Slicing a valley into transverse oscillators

A particle in two dimensions has H = −∇² + V with V = 3x² + (x² + 2)²y² (ħ²/2m = 1). E₀ is its lowest energy. Bound E₀ from below by solving for y at fixed x, and from above by a trial state.

Bounds are rounded outwards (lower ones down, upper ones up). Gaps and percentages come from the rounded numbers as printed.

At fixed x the y oscillator has energy at least x² + 2. So E₀ is at least the lowest level of a particle on the line, for which now V = 4x² + 2. Its ground state is even, so work on x > 0. For real W(x), integrating ‖ψ′ + Wψ‖² by parts gives H = A†A + U, with A = d/dx + W and U = V + W′ − W² (W(0) = 0 leaves no boundary term). As A†A ≥ 0, E₀ ≥ inf U, and a number lies under U if the difference can be written with no negative term.

With W = ax, U = (4 − a²)x² + a + 2, and inf U is largest near a = 2.00. For W = 2x,
  W′ = 2 and W² = 4x²
  U = 4
so E₀ ≥ 4.

Upper bound, in the plane. Under ψ², let x and y be independent Gaussians with variances α and β, and means 0. The Gaussian has ⟨H⟩ = 1/(4α) + 1/(4β) + 3α + β(3α² + 4α + 4), and α = 1/4 and β = 5/24 give E₀ ≤ 1 + 6/5 + 3/4 + 415/384 = 7739/1920 < 4.031.

So 4.000 ≤ E₀ ≤ 4.031, a gap of 0.77% of the zero-point energy. Numerically (uncertified) E₀ ≈ 4.0107. On the same scale the lower bound misses it by 0.27%, and the upper by 0.51%. The problem on the line has its level near 4.0000, so slicing causes 100% of the best lower bound's miss.